Which orbitals give the best lower bound from a few operators: H₄⁻ as a rhombus with sides of 1.45 Å and an angle of 85° at atoms 1 and 3

H₄⁻, as a rhombus with sides of 1.45 Å and an angle of 85° at atoms 1 and 3. We keep all 5 electrons, in 4 atom-centred combinations of ROHF/cc-pVDZ orbitals of the doublet. They are 1 = s(H1), 2 = s(H2), 3 = s(H3), 4 = s(H4).

Let a_p and b_p remove an up and a down electron from orbital p, and E_pq = a_p†a_q + b_p†b_q. Then H = Σ h_pq E_pq + ½ Σ (pq|rs) (E_pq E_rs − δ_qr E_ps) is defined by these rounded integrals, with h_pq = h_qp and (pq|rs) = (qp|rs) = (rs|pq). Any others are set to zero. That can drop small repulsion integrals, apart from their mean field, which we add to h. With that and the rounding, this H is only a model of the active space. Energies are in millihartree.
h11 = −1343, h22 = −1377, h33 = −1343, h44 = −1377, h12 = −122, h13 = −26, h14 = −122, h23 = −122, h24 = −33, h34 = −122
(11|11) = 614, (11|22) = 320, (11|33) = 232, (11|44) = 320, (22|22) = 641, (22|33) = 320, (22|44) = 248, (33|33) = 614, (33|44) = 320, (44|44) = 641
(12|12) = 7, (13|13) = 4, (14|14) = 7, (23|23) = 7, (24|24) = 3, (34|34) = 7
(11|12) = −3, (11|13) = 24, (11|14) = −3, (11|23) = −4, (11|24) = 11, (11|34) = −4, (22|12) = −4, (22|13) = 11, (22|23) = −4, (22|24) = 20, (33|12) = −4, (33|13) = 24, (33|14) = −4, (33|23) = −3, (33|24) = 11, (33|34) = −3, (44|13) = 11, (44|14) = −4, (44|24) = 20, (44|34) = −4
(13|24) = 2

E₀ is the lowest energy of this finite-basis H for 5 electrons with total spin 1/2. ⟨H⟩ is linear in the moments γ_pq = ⟨E_pq⟩ and Γ(pq|rs) = ⟨E_pq E_rs⟩ − δ_qr γ_ps, the spin-free one- and two-electron reduced density matrices (RDMs). As H is real, we can take the state to be real, with γ_pq = γ_qp and Γ(pq|rs) = Γ(rs|pq) = Γ(qp|sr). Minimizing ⟨H⟩ over all values of the moments that meet a chosen set of necessary conditions is a semidefinite program, and gives a lower bound (the variational 2-RDM method, or bootstrap).

Our operators are the excitations E_pq, the triplet excitations M_pq = √6 b_p†a_q, the singlet pairs S_pq = b_q a_p + b_p a_q, the triplet pairs T_pq = √6 a_q a_p, the hole pairs S† and T†, and c_p = √2 a_p and c†. The square roots only clear fractions. Averaging a state over all directions of its spin leaves γ and Γ unchanged, so we always do so, for trial states too. Then γ and Γ determine the averages of our operators' products. Normal ordering gives
⟨E_pq†E_rs⟩ = δ_pr γ_qs + Γ(qp|rs)
⟨M_pq†M_rs⟩ = 3δ_pr γ_qs − Γ(qp|rs) − 2Γ(qs|rp)
⟨T_pq†T_rs⟩ = Γ(pr|qs) − Γ(ps|qr)
For holes, add 2δ_pq w_rs + 2δ_rs w_pq − δ_ps w_rq − δ_rq w_ps to each Γ(pq|rs), where w = δ − γ.

The N-representability conditions that we impose are:
- Sum rules, two for the number of electrons and one for the total spin: Σ γ_pp = 5, Σ_r Γ(pq|rr) = 4γ_pq and Σ Γ(pq|qp) = −4.
- Box bounds: 0 ≤ γ_pp ≤ 2, 0 ≤ Γ(pp|qq) ≤ 4, and any other γ is within ±1 and Γ within ±2.
- ⟨A†A⟩ ≥ 0 for each single operator A above.
- The square O†O has ⟨O†O⟩ ≥ 0 for every real combination O of the operators in a chosen basis, so that their moment matrix ⟨A†B⟩ is positive semidefinite. It has a block for each type of operator, and the constant 1 counts as type E. Complete blocks give the P (S, T), Q (S†, T†) and G (E, M) conditions.

This H is small enough to diagonalize, so we do that first. To make a trial state, we take the main kets of the exact lowest state, and optimize and round their amplitudes. This trial state, which we don't normalize, gives an upper bound. In its kets, pq creates the singlet pair a_p†b_q† + a_q†b_p†, pp creates a_p†b_p†, and a lone p creates a_p†.
ψ = 20|11 33 2⟩ − 20|11 33 4⟩ + 15|13 22 4⟩ − 15|13 44 2⟩ − 14|11 23 4⟩ + 14|11 34 2⟩ − 14|12 33 4⟩ + 14|14 33 2⟩ − 9|11 22 4⟩ + 9|11 44 2⟩ − 9|22 33 4⟩ + 9|33 44 2⟩ − 7|11 22 3⟩ + 7|11 44 3⟩ − 7|22 33 1⟩ + 7|33 44 1⟩
Its energy is U ≈ −4003.473, and its correlation energy, counted from the determinant of its most occupied natural orbitals, is 39. The orbitals hold 1.45, 1.05, 1.45 and 1.05 electrons. By the gap we mean U minus the lower bound, and by a gain or loss a rise or fall of the lower bound. We also solve with complete blocks beforehand, and use that bound and E₀ to judge our progress and decide when to stop.

We start with these operators in the basis:
Complete blocks: S, T
The bound is then −4476.

A complete block is the same condition in any orbitals, but a few operators are not, and nor are the box bounds. We add up to 21 operators in these orbitals, and then start again in delocalized orbitals and localized orbitals that span the same space. To set that budget, we made a first run in each set of orbitals, not shown here. Each could go past 12 operators while its gap was still large, but had to stop once it had 24 or more. They added 30, 21 and 21 respectively. We took the smallest number, but at least 12. At each step we look for single operators or small groups that would rule out the current minimizer, and shortlist them, mainly by cheap estimates that use ψ. We try each candidate by solving again, and keep the one that raises the bound most per operator. Those that we show or work through are picked afterwards: the winner, and a sample that favours large gains and violations. Choices are made before rounding, and ties or very near ties are broken arbitrarily. Gains, losses and computed bounds follow from the rounded gaps, so a very small gain or loss shows as zero. Moments, matrix entries, weights and other diagnostics are each rounded from unrounded values, so they can disagree in the last digits, or show as zero when small. Numbers are computed in floating point unless they are called proved. Proved bounds are rounded outwards, and the windows between them come from the printed numbers, as do percentages. By the minimizer we mean the optimal moments, taken near their analytic centre if they aren't unique.

The dual solution is a certificate: it writes ⟨H⟩ as the bound plus nonnegative terms, such as weighted squares. A term's slack is its value in ψ, so the slacks add up to the gap and show where the bound, or ψ, falls short. In a tight certificate, an operator's square can therefore have a large weight only if the operator nearly annihilates ψ. A certificate's split into squares isn't unique, so squares that we quote in different places can come from different splits. If a square averages to −v at the minimizer, forcing it up to zero should raise the bound by about kv²/2, where k is its stiffness. A new operator often gains more than that, since it allows other squares too. One extra solve gives the stiffness of every square: 1/k = gᵀ(∇²Φ)⁻¹g, where g is the gradient of that average with respect to the independent moments, and Φ = −μ Σ log det is the interior-point solver's barrier, summed over the blocks and scalar inequalities, at the central path's point with μ = gap/200.

Step 1. The gap is 473. We try 22 candidates, and show 11.
Slack in each block or other part of the certificate, leaving out any that rounds to zero: single operators 169, S 193, T 111.
Terms with most slack, taking at most one from each block: the square of T12 − T14 + T23 + T34 with weight 7.9 has 93; the square of S12 − S14 − S23 + S34 with weight 18 has 71.
(a) The minimizer has Γ(12|43) = 1.16 (0.19 in ψ; coefficient 0 in ⟨H⟩) and Γ(14|23) = 1.16 (0.19 in ψ; coefficient 0 in ⟨H⟩). For A = M42, B = M13 and C = M31,
⟨A†A⟩ = 3γ22 − 2Γ(22|44) − Γ(24|42) = 0
⟨A†B⟩ = −Γ(13|24) − 2Γ(14|23) = −1.98, ⟨B†B⟩ = 3γ33 − 2Γ(11|33) − Γ(13|31) = 0.42
⟨A†C⟩ = −2Γ(12|43) − Γ(13|42) = −1.98, ⟨B†C⟩ = −3Γ(13|13) = −1.78, ⟨C†C⟩ = 3γ11 − 2Γ(11|33) − Γ(13|31) = 0.42
So O = A + 0.9B + 0.9C has ⟨O†O⟩ = −9.3, against 2.2 in ψ.
Adding M13, M31 and M42 would give the enlarged matrix the lowest eigenvalue −3.6, whose eigenvector's square has stiffness 16, which suggests a gain of 104. They gain 79.
(b) The minimizer has γ13 = 0.40 (−0.51 in ψ; coefficient −52 in ⟨H⟩) and γ24 = 0.59 (0.05 in ψ; coefficient −66 in ⟨H⟩). For A = T12†, B = T14†, C = T23† and D = T34†,
⟨A†A⟩ = 6 − 3γ11 − 3γ22 + Γ(11|22) − Γ(12|21) = 0
⟨A†B⟩ = −3γ24 + Γ(11|24) − Γ(12|41) = −1.34, ⟨B†B⟩ = 6 − 3γ11 − 3γ44 + Γ(11|44) − Γ(14|41) = 0
⟨A†C⟩ = 3γ13 + Γ(12|23) − Γ(13|22) = 1.61, ⟨B†C⟩ = Γ(12|43) − Γ(13|42) = 1.5, ⟨C†C⟩ = 6 − 3γ22 − 3γ33 + Γ(22|33) − Γ(23|32) = 0
⟨A†D⟩ = Γ(13|24) − Γ(14|23) = −1.5, ⟨B†D⟩ = −3γ13 + Γ(13|44) − Γ(14|43) = −1.61, ⟨C†D⟩ = 3γ24 + Γ(23|34) − Γ(24|33) = 1.34, ⟨D†D⟩ = 6 − 3γ33 − 3γ44 + Γ(33|44) − Γ(34|43) = 0
So O = A + B − C + D has ⟨O†O⟩ = −18, against 0.3 in ψ.
Adding T12†, T14†, T23† and T34† would give eigenvalue −4.5 and stiffness 75, so we expect 759, except that a gain can't exceed the gap. They gain 230.
Gains from other candidates: E22 and E44 → 42; M12, M31 and M42 → 70; M13, M21, M31 and M42 → 99; M13, M24, M31 and M42 → 91; M32 and M42 → 24; S13† and S24† → 16; T12† and T34† → 56; T14† and T23† → 56; c1†, c2†, c3† and c4† → 213.
We keep T12†, T14†, T23† and T34†. The new certificate has T12† in the square of T12† + 0.79 T34† + 0.66 T14† − 0.45 T23†, with weight 26.

Step 2. The gap is 242.9. We try 22 candidates, and show 12.
Slack by part: single operators 171, S 29, T 37, T† 6.
(a) The minimizer has Γ(11|24) = 0.89 (−0.04 in ψ; coefficient 22 in ⟨H⟩) and Γ(11|33) = 2.45 (2.01 in ψ). For A = M31, B = M21 and C = M41,
⟨A†A⟩ = 3γ11 − 2Γ(11|33) − Γ(13|31) = 0
⟨A†B⟩ = −2Γ(11|23) − Γ(12|31) = −1.84, ⟨B†B⟩ = 3γ11 − 2Γ(11|22) − Γ(12|21) = 2.30
⟨A†C⟩ = −2Γ(11|34) − Γ(13|41) = −1.84, ⟨B†C⟩ = −2Γ(11|24) − Γ(12|41) = −1.60, ⟨C†C⟩ = 3γ11 − 2Γ(11|44) − Γ(14|41) = 2.30
So O = A + 0.6B + 0.6C has ⟨O†O⟩ = −3.9, against 0.19 in ψ.
Adding M21, M31 and M41 would give eigenvalue −2.3 and stiffness 10, so we expect 26. They gain 15.4.
(b) The minimizer has Γ(22|44) = 1.88 (1.05 in ψ), γ22 = 1.11, γ44 = 1.11, Γ(22|22) = 0.21 and Γ(44|44) = 0.21. For O = E22 − E44,
⟨O†O⟩ = [γ22 + Γ(22|22)] + [γ44 + Γ(44|44)] − 2Γ(22|44) = 1.32 + 1.32 − 3.76 = −1.12, against 0.61 in ψ.
Adding E22 and E44 would give eigenvalue −0.56 and stiffness 460, so we expect 72. They gain 40.4.
(c) The minimizer has Γ(24|33) = 0.89 (−0.04 in ψ; coefficient 22 in ⟨H⟩) and Γ(11|33) = 2.45 (2.01 in ψ). For A = M13, B = M23 and C = M43,
⟨A†A⟩ = 3γ33 − 2Γ(11|33) − Γ(13|31) = 0
⟨A†B⟩ = −2Γ(12|33) − Γ(13|32) = −1.84, ⟨B†B⟩ = 3γ33 − 2Γ(22|33) − Γ(23|32) = 2.30
⟨A†C⟩ = −Γ(13|34) − 2Γ(14|33) = −1.84, ⟨B†C⟩ = −Γ(23|34) − 2Γ(24|33) = −1.60, ⟨C†C⟩ = 3γ33 − 2Γ(33|44) − Γ(34|43) = 2.30
So O = A + 0.6B + 0.6C has ⟨O†O⟩ = −3.9, against 0.19 in ψ.
Adding M13, M23 and M43 would give eigenvalue −2.3 and stiffness 10, so we expect 26. They gain 15.4.
Gains from other candidates: E12, E22 and E44 → 42.2; E22, E34 and E44 → 42.2; S12† and S22† → 8.3; S12†, S22† and S23† → 22.8; S14†, S34† and S44† → 22.8; T13† → 2.9; T24† → 10.1; c1†, c2† and c4† → 11.1; c2†, c3† and c4† → 11.1.
We keep E22 and E44. The new certificate has E22 in the square of E22 − E44, with weight 79.

Step 3. The gap is 202.5. We try 22 candidates, and show 9.
The off-diagonal moments that lower the minimizer's energy most, relative to ψ, are γ13 = 0.38 (−0.51 in ψ; coefficient −52 in ⟨H⟩), γ12 = 0.56 (0.47 in ψ; coefficient −244 in ⟨H⟩) and γ14 = 0.56 (0.47 in ψ; coefficient −244 in ⟨H⟩).
add | lowest eigenvector of the enlarged matrix | eigenvalue −v | eigenvector's square in ψ | k | kv²/2 | gain
E11, E33 | 0.7 E11 − 0.7 E33 | −0.46 | 0.42 | 250 | 26 | 21.4
E11, E33, E43 | 0.6 E11 − 0.6 E33 − 0.5 E43 + 0.1 E22 + … | −0.88 | 0.26 | 51 | 20 | 27.1
E14 | 0.7 E22 − 0.6 E44 − 0.4 E14 | −0.23 | 0.21 | 67 | 1.8 | 1.8
E23 | 0.7 E44 − 0.6 E23 − 0.4 E22 | −0.052 | 0.63 | 45 | 0.1 | 0.1
E34 | 0.7 E22 − 0.6 E44 − 0.4 E34 | −0.23 | 0.21 | 67 | 1.8 | 1.8
M14, M24, M42 | 0.7 M24 + 0.7 M42 + 0.3 M14 | −3.3 | 1.5 | 0.88 | 4.8 | 2.1
M24, M42 | 0.7 M24 + 0.7 M42 | −2.7 | 2.0 | 1.0 | 3.6 | 1.1
S11†, S12† | 0.7 S11† + 0.7 S12† | −1.0 | 0.10 | 19 | 10 | 15.6
T24† | 0.8 T24† − 0.3 T12† + 0.3 T14† + 0.3 T23† + … | −0.40 | 0.11 | 12 | 1.0 | 1.4
We keep E11 and E33. To see why E11 and E33 go together, note that E11|11 33 2⟩ = E33|11 33 2⟩. So this ket of ψ is annihilated by E11 − E33. Its square averages to 0.84 in ψ, against 2.4 for E11 alone. The new certificate has E11 in the square of E11 − E33, with weight 30.

Step 4. The gap is 181.1. We try 23 candidates, and show 10.
Terms with most slack: the square of E22 − E44 with weight 63 has 39; the square of T12 − T14 + T23 + T34 with weight 1.6 has 19; the square of S22† with weight 31 has 14.
add | eigenvector | −v | in ψ | k | kv²/2 | gain
E12 | 0.6 E12 + 0.5 E22 − 0.4 E44 − 0.4 E33 + … | −0.44 | 0.17 | 36 | 3.5 | 2.7
E21 | 0.6 E21 − 0.6 E33 + 0.5 E11 − 0.2 E44 + … | −0.50 | 0.28 | 41 | 5.1 | 5.7
E21, E41, E43 | 0.5 E21 − 0.5 E33 + 0.5 E41 + 0.4 E11 + … | −1.2 | 0.17 | 29 | 21 | 24.9
E21, E43 | 0.5 E21 − 0.5 E43 + 0.5 E11 − 0.5 E33 + … | −0.84 | 0.24 | 56 | 20 | 20.8
E32 | 0.6 E32 + 0.5 E22 − 0.4 E44 − 0.4 E11 + … | −0.44 | 0.17 | 36 | 3.5 | 2.7
E42 | 0.7 E22 + 0.4 E42 − 0.4 E44 − 0.2 E11 + … | −0.15 | 0.48 | 56 | 0.6 | 0.4
E43 | 0.6 E43 − 0.6 E11 + 0.5 E33 − 0.2 E22 + … | −0.50 | 0.28 | 41 | 5.1 | 5.7
M24, M31, M42 | 0.6 M24 + 0.6 M42 + 0.5 M31 | −2.4 | 1.4 | 1.6 | 4.6 | 1.7
S34†, S44† | 0.7 S44† + 0.7 S34† | −0.68 | 0.010 | 17 | 3.9 | 3.1
T24† | 0.8 T24† − 0.3 T12† + 0.3 T14† + 0.3 T23† + … | −1.4 | 0.07 | 6.3 | 6.2 | 0.4
We keep E21 and E43. The new certificate has E21 in the square of E11 − E33 + 0.43 E21 − 0.43 E43 + …, with weight 20.

In tables, O combines the new operators, and perhaps some already in the basis, so that its square has a negative average at the minimizer.

Steps 5 to 11, showing only what we keep:
step | gap | add | O | ⟨O†O⟩ | in ψ | gain
5 | 160.3 | E12 | E12 + E21 − 0.9 E44 + 0.8 E43 | −1.0 | 1.3 | 8.9
6 | 151.4 | E23 | E22 − E23 − 0.8 E43 − 0.7 E21 | −1.2 | 0.81 | 10.6
7 | 140.8 | E32 | E33 − 0.9 E32 − 0.6 E12 − 0.6 E22 | −1.1 | 0.53 | 18.2
8 | 122.6 | E14 | E14 − 0.8 E22 + 0.6 E44 | −1.1 | 0.48 | 14.0
9 | 108.6 | E34 | E34 + 0.9 E44 − 0.7 E33 − 0.6 E22 | −0.76 | 0.34 | 8.7
10 | 99.9 | E41 | E11 + E41 − 0.7 E44 − 0.6 E33 | −0.67 | 0.57 | 13.5
11 | 86.4 | E13, E24, E31, E42 | E24 + E42 + 0.8 E13 + 0.6 E11 + 0.6 E31 | −1.0 | 0.21 | 27.2

With 20 operators added, the bound is −4062.7 and the gap is 59.2. We stop here, after trying one more step and undoing it, because its best candidate, T24†, would gain only 0.4.

The sum-of-squares certificate for the conditions that we chose, rounded to rational numbers and verified in exact arithmetic, proves E₀ ≥ −4062.7. These are some of its main squares:
weight | operator | slack
101 | E33 − 0.62 E11 − 0.4 E44 + 0.27 E31 + … | 8
25 | T13 − 0.5 T12 − 0.5 T14 − 0.5 T23 + … | 6
18 | T24 + 0.61 T12 − 0.61 T14 − 0.61 T23 + … | 2
Note that E33|11 33 2⟩ = E11|11 33 2⟩. So this ket of ψ is annihilated by E33 − E11. Its square averages to 0.84 in ψ, against 2.4 for E33 alone.

With the trial state, we have proved −4062.7 ≤ E₀ ≤ −4003.4, a window of 59.3, or 1.5 times ψ's correlation energy. Our earlier diagonalization gave E₀ ≈ −4003.8, so the lower bound is off by 58.9 and the upper by 0.4.

Now take delocalized orbitals. In terms of the first set of orbitals χ, they are:
1 = s(H1) + s(H2) + s(H3) + s(H4) ≈ 0.49χ1 + 0.51χ2 + 0.49χ3 + 0.51χ4
2 = s(H1) − s(H3) ≈ 0.71χ1 − 0.71χ3
3 = s(H2) − s(H4) ≈ 0.71χ2 − 0.71χ4
4 = s(H1) − s(H2) + s(H3) − s(H4) ≈ 0.51χ1 − 0.49χ2 + 0.51χ3 − 0.49χ4
The integrals are rounded afresh, so E₀ may change a little:
h11 = −1634, h22 = −1319, h33 = −1338, h44 = −1143, h14 = 13
(11|11) = 407, (11|22) = 362, (11|33) = 376, (11|44) = 405, (22|22) = 379, (22|33) = 299, (22|44) = 376, (33|33) = 408, (33|44) = 383, (44|44) = 434
(12|12) = 97, (13|13) = 101, (14|14) = 69, (23|23) = 10, (24|24) = 100, (34|34) = 100
(11|14) = −7, (22|14) = 50, (33|14) = −62
(12|24) = 92, (13|34) = −95

As before, we first diagonalize H, solve with complete blocks, and make a trial state:
ψ = 100|11 22 3⟩ − 13|11 44 3⟩ + 9|13 22 4⟩ − 7|22 44 3⟩ − 6|22 34 1⟩
Its energy is U ≈ −4003.501, and its correlation energy, counted from its first ket, is 39. The orbitals hold 1.96, 1.97, 1.00 and 0.07 electrons.

With the same starting basis, the bound is −4420.

Step 1, showing only what we keep:
step | gap | add | O | ⟨O†O⟩ | in ψ | gain
1 | 416 | E12, E42 | E12 + 0.6 E42 | −1.4 | 0.77 | 49

Step 2. The gap is 367. We try 22 candidates, and show 7.
Terms with most slack: the square of S22 + 0.78 S11 + 0.77 S14 + 0.46 S44 + … with weight 37 has 210.
Off the diagonal, the energy is lowered most by Γ(12|12) = −1.71 (0.02 in ψ; coefficient 97 in ⟨H⟩), Γ(13|34) = 1.10 (0.24 in ψ; coefficient −190 in ⟨H⟩), Γ(13|13) = −0.84 (0.00 in ψ; coefficient 101 in ⟨H⟩) and Γ(12|24) = −0.40 (0.03 in ψ; coefficient 184 in ⟨H⟩).
Gains from some candidates: E21 → 9; M11, M14 and M22 → 1; M11, M14, M33 and M41 → 50; M12 and M21 → 5; S11† and S33† → 20; S12† and S24† → 0; T13† and T34† → 14.
A larger group can help where its members can't. So when progress is slow, we may also add many of a block's operators at once, and repeatedly drop those that the certificate needs least. Of the groups along the way that are small enough for one step (never over 14) and keep over 15% of the gain that the pruning starts with, we take the one that gains most per operator. Blocks that are hardly violated or lack fewer than four operators are left out. A dash means that the operators added gain too little to be worth pruning, or that pruning left no such group.
block | lowest eigenvalue if complete | missing operators | gain from all | group left by pruning | its gain | per operator
E | −1.8 | 15 | 323 | E13, E21, E24, E31, E34 | 233 | 47
M | −4.5 | 16 | 196 | M14, M22, M33 | 76 | 25
S† | −3.0 | 10 | 293 | S11†, S13†, S14†, S22†, S33†, S34† | 247 | 41
T† | −0.57 | 6 | 15 | – | – | –
We keep E13, E21, E24, E31 and E34.

Steps 3 and 4, showing only what we keep:
step | gap | add | O | ⟨O†O⟩ | in ψ | gain
3 | 133.9 | E43 | E13 − 0.4 E43 | −0.26 | 0.024 | 24.3
4 | 109.6 | E14, E22, E33 | E14 − 0.7 E33 + 0.6 E22 | −1.4 | 0.24 | 45.3

Step 5. The gap is 64.3. We try 22 candidates, and show 8.
Slack by part: single operators 5, E 29, S 30.
add | eigenvector | −v | in ψ | k | kv²/2 | gain
E11 | 0.7 E14 − 0.5 E11 + 0.4 E22 + 0.2 E33 | −0.36 | 0.032 | 210 | 14 | 7.3
E11, E41 | 0.7 E14 − 0.5 E11 + 0.4 E22 + 0.3 E41 + … | −0.55 | 0.11 | 120 | 18 | 19.8
E41 | 0.9 E14 − 0.3 E33 + 0.3 E41 + 0.2 E22 | −0.15 | 0.11 | 780 | 8.8 | 13.6
M11, M14 | 0.7 M14 + 0.7 M11 | −1.1 | 0.10 | 25 | 15 | 6.2
M11, M14, M22 | 0.7 M14 + 0.6 M11 − 0.2 M22 | −1.2 | 0.09 | 24 | 17 | 10.2
S11†, S44† | S11† + 0.3 S44† | −0.29 | 0.15 | 120 | 5.0 | 4.8
S12†, S24† | 0.8 S12† + 0.6 S24† | −0.37 | 0 | 600 | 41 | 17.1
T13†, T34† | T13† − 0.2 T34† | −0.11 | 0.090 | 540 | 3.3 | 3.1
We keep E41. Note that E14|22 44 3⟩ = E41|11 22 3⟩. These kets have amplitudes −7 and 100 in ψ, so they cancel in E14 + 0.07 E41. Its square averages to 0.00086 in ψ, against 0.010 for E14 alone. The new certificate has E41 in the square of E14 − 0.36 E33 + 0.3 E22 + 0.16 E41, with weight 146, and its cross terms with E41 supply 47 of the coefficient 69 of Γ(14|14) in ⟨H⟩.

Step 6. The gap is 50.7. We try 22 candidates.
Terms with most slack: the square of E34 − 0.86 E13 − 0.51 E31 + 0.28 E43 with weight 113 has 13; the square of S44 − 0.7 S14 + 0.3 S11 + 0.29 S22 + … with weight 16 has 6.
As a check, we then solve for each operator not yet in block E, with these gains: the constant → 5.8; E11 → 6.2; E23 → 0.0; E32 → 0.0; E44 → 1.0.
The best of these is also the best of our candidates. We keep E11.

Steps 7 to 11, showing only what we keep:
step | gap | add | O | ⟨O†O⟩ | in ψ | gain
7 | 44.5 | S13†, S34† | S13† − 0.5 S34† | −0.21 | 0.065 | 6.5
8 | 38.0 | S11†, S33† | S11† + S33† | −0.75 | 0.019 | 5.0
9 | 33.0 | S44† | S11† + 0.2 S44† | −0.087 | 0.064 | 4.7
10 | 28.32 | S22† | S22† + 0.8 S11† + 0.2 S44† | −0.51 | 0.001 | 4.96
11 | 23.36 | S12†, S24† | S12† + 0.6 S24† | −0.23 | 0 | 11.19

With 21 operators added, the bound is −4015.67 and the gap is 12.17.

The sum-of-squares certificate for the conditions that we chose, rounded to rational numbers and verified in exact arithmetic, proves E₀ ≥ −4015.67. These are some of its main squares:
weight | operator | slack
141 | S13† − 0.27 S34† | 0.1
131 | E24 + 0.67 E12 + 0.18 E42 + 0.09 E21 | 3.6
113 | E34 − 0.84 E13 + 0.25 E43 − 0.23 E31 | 2.2
Note that S13†|13 22 4⟩ = 2 S34†|11 22 3⟩ and S13†|22 34 1⟩ = −S34†|11 22 3⟩. In ψ, |13 22 4⟩, |22 34 1⟩ and |11 22 3⟩ have amplitudes 9, −6 and 100, so they cancel in S13† − 0.24 S34†. Its square averages to 0.00036 in ψ, against 0.059 for S13† alone.

With the trial state, we have proved −4015.67 ≤ E₀ ≤ −4003.50, a window of 12.17, or 31% of ψ's correlation energy. Our earlier diagonalization gave E₀ ≈ −4003.52, so the lower bound is off by 12.15 and the upper by 0.02.

Now take localized orbitals. In terms of the first set of orbitals χ, they are:
1 = σ(H2–H1–H4) ≈ 0.85χ1 + 0.36χ2 − 0.15χ3 + 0.36χ4
2 = σ(H2–H3–H4) ≈ −0.15χ1 + 0.36χ2 + 0.85χ3 + 0.36χ4
3 = s(H2) − s(H4) ≈ 0.71χ2 − 0.71χ4
4 = s(H1) − s(H2) + s(H3) − s(H4) ≈ 0.51χ1 − 0.49χ2 + 0.51χ3 − 0.49χ4
The integrals are rounded afresh, so E₀ may change a little:
h11 = −1476, h22 = −1476, h33 = −1338, h44 = −1143, h12 = −157, h14 = 9, h24 = 9
(11|11) = 475, (11|22) = 280, (11|33) = 337, (11|44) = 390, (22|22) = 475, (22|33) = 337, (22|44) = 390, (33|33) = 408, (33|44) = 383, (44|44) = 434
(12|12) = 16, (13|13) = 56, (14|14) = 85, (23|23) = 56, (24|24) = 85, (34|34) = 100
(11|12) = 7, (11|14) = 80, (11|24) = −50, (22|12) = 7, (22|14) = −50, (22|24) = 80, (33|12) = 38, (33|14) = −44, (33|24) = −44, (44|12) = 14
(12|14) = −20, (12|24) = −20, (13|23) = 46, (13|34) = −68, (14|24) = −16, (23|34) = −68

As before, we first diagonalize H, solve with complete blocks, and make a trial state:
ψ = 50|11 22 3⟩ − 5|11 44 3⟩ − 5|22 44 3⟩ + 3|11 23 4⟩ + 3|13 22 4⟩ − 2|11 34 2⟩ − 2|22 34 1⟩ − |12 44 3⟩
Its energy is U ≈ −4006.997, and its correlation energy, counted from its first ket, is 39. The orbitals hold 1.97, 1.97, 1.00 and 0.07 electrons, each rounded separately.

With the same starting basis, the bound is −4613.

Step 1. The gap is 606. We try 22 candidates, and show 6.
Slack by part: box bounds 14, single operators 10, S 359, T 223.
Terms with most slack: the square of S12 − 0.92 S14 − 0.92 S24 − 0.79 S11 + … with weight 28 has 169; the square of T13 − T23 with weight 25 has 147.
Off the diagonal, the energy is lowered most by γ12 = 0.81 (−0.01 in ψ; coefficient −314 in ⟨H⟩), Γ(13|32) = −2 (0.02 in ψ; coefficient 92 in ⟨H⟩), Γ(13|34) = 0.88 (0.16 in ψ; coefficient −136 in ⟨H⟩) and Γ(23|34) = 0.88 (0.16 in ψ; coefficient −136 in ⟨H⟩).
add | eigenvector | −v | in ψ | k | kv²/2 | gain
E13, E23, E31 | 0.6 E13 + 0.6 E23 + 0.5 E31 | −2.4 | 0.26 | 66 | 190 | 156
E13, E23, E32 | 0.6 E23 + 0.6 E13 + 0.5 E32 | −2.4 | 0.26 | 66 | 190 | 156
E13, E31 | 0.7 E13 + 0.7 E31 | −0.77 | 0.51 | 180 | 53 | 33
M12, M21 | 0.7 M12 + 0.7 M21 | −2.8 | 0.04 | 15 | 59 | 31
M12, M21, M33 | 0.6 M12 + 0.6 M21 − 0.5 M33 | −5.0 | 0.87 | 4.9 | 61 | 50
S11†, S33† | 0.7 S11† + 0.7 S33† | −2.3 | 0.02 | 76 | 201 | 65
We keep E13, E23 and E31. The new certificate has E31 in the square of E13 + E23 + 0.41 E31, with weight 58, and its cross terms with E31 supply 48 of the coefficient 92 of Γ(13|23) in ⟨H⟩.

Step 2. The gap is 450. We try 22 candidates, and show 9.
Off the diagonal, the energy is lowered most by Γ(23|34) = 1.59 (0.16 in ψ; coefficient −136 in ⟨H⟩), Γ(13|34) = 1.41 (0.16 in ψ; coefficient −136 in ⟨H⟩) and γ12 = 0.45 (−0.01 in ψ; coefficient −314 in ⟨H⟩).
add | eigenvector | −v | in ψ | k | kv²/2 | gain
E32 | 0.7 E23 + 0.7 E32 + 0.1 E13 − 0.03 E31 | −0.70 | 0.49 | 120 | 29 | 20
E34 | 0.7 E34 − 0.5 E31 − 0.4 E13 − 0.3 E23 | −1.6 | 0.21 | 120 | 154 | 64
E43 | 0.6 E43 − 0.5 E23 − 0.5 E13 − 0.2 E31 | −1.8 | 0.24 | 100 | 162 | 72
M13, M23, M34 | 0.6 M34 + 0.6 M23 + 0.5 M13 | −3.6 | 0.05 | 24 | 156 | 59
M14, M33 | 0.7 M14 + 0.7 M33 | −1.3 | 1.1 | 59 | 50 | 21
M21, M22, M24 | 0.6 M24 + 0.6 M21 − 0.5 M22 | −2.5 | 0.07 | 8.7 | 27 | 16
M23, M32, M34 | 0.7 M23 − 0.5 M32 + 0.5 M34 | −2.7 | 1.0 | 18 | 66 | 25
S22†, S33† | 0.7 S22† + 0.7 S33† | −2.2 | 0.02 | 53 | 128 | 40
T13†, T34† | 0.8 T13† − 0.6 T34† | −1.6 | 1.0 | 71 | 91 | 49
We keep E43.

Steps 3 to 14, showing only what we keep:
step | gap | add | O | ⟨O†O⟩ | in ψ | gain
3 | 378 | S22†, S24† | S22† + S24† | −2.8 | 0.03 | 63
4 | 315 | T14†, T24† | T14† + 0.9 T24† | −4.4 | 0.10 | 59
5 | 255.8 | S33† | S22† + 0.7 S33† | −2.2 | 0.04 | 23.1
6 | 232.7 | S14† | S14† − S22† | −1.3 | 0.05 | 14.6
7 | 218.1 | S11† | S11† − S22† | −2.6 | 0 | 55.4
8 | 162.7 | S12† | S11† − S12† | −1.6 | 0.05 | 41.0
9 | 121.7 | E34 | E31 − 0.9 E34 | −1.3 | 0.78 | 47.8
10 | 73.9 | E32 | E32 − E34 | −0.95 | 0.77 | 16.8
11 | 57.1 | S44† | S11† + S22† + 0.4 S44† | −0.66 | 0.15 | 21.1
12 | 36.0 | S13†, S23†, S34† | S13† + S23† − 0.9 S34† | −0.72 | 0.32 | 15.5
13 | 20.45 | T12† | T12† − 0.7 T14† | −0.23 | 0.014 | 4.40
14 | 16.05 | T13†, T23† | T13† + T23† | −0.23 | 0.055 | 1.71

With 21 operators added, the bound is −4021.34 and the gap is 14.34.

The sum-of-squares certificate for the conditions that we chose, rounded to rational numbers and verified in exact arithmetic, proves E₀ ≥ −4021.35. These are some of its main squares:
weight | operator | slack
151 | E34 − 0.63 E13 − 0.63 E23 + 0.26 E43 + … | 3.3
108 | S22† + 0.47 S24† + 0.15 S44† − 0.11 S14† + … | 1.1
108 | S11† + 0.47 S14† + 0.15 S44† − 0.12 S24† + … | 1.0
Since E34 takes an electron from the nearly empty orbital 4, it nearly annihilates ψ, and its square averages to only 0.057 there.

With the trial state, we have proved −4021.35 ≤ E₀ ≤ −4006.99, a window of 14.36, or 37% of ψ's correlation energy. Our earlier diagonalization gave E₀ ≈ −4007.22, so the lower bound is off by 14.13 and the upper by 0.23.

Each set of orbitals has its own trial state, and complete blocks would leave them gaps of 7.42, 6.65 and 6.97. So to compare them, we give how far each gap is above that:
operators added, at most | atom-centred orbitals | delocalized orbitals | localized orbitals
0 | 466 | 409 | 599
4 | 235.5 | 360 | 371
8 | 173.7 | 102.9 | 248.8
13 | 115.2 | 37.8 | 66.9
17 | 79.0 | 26.3 | 29.0
21 | 51.8 | 5.52 | 7.37
The search in atom-centred orbitals stopped at 20 operators, so its column can't improve beyond that.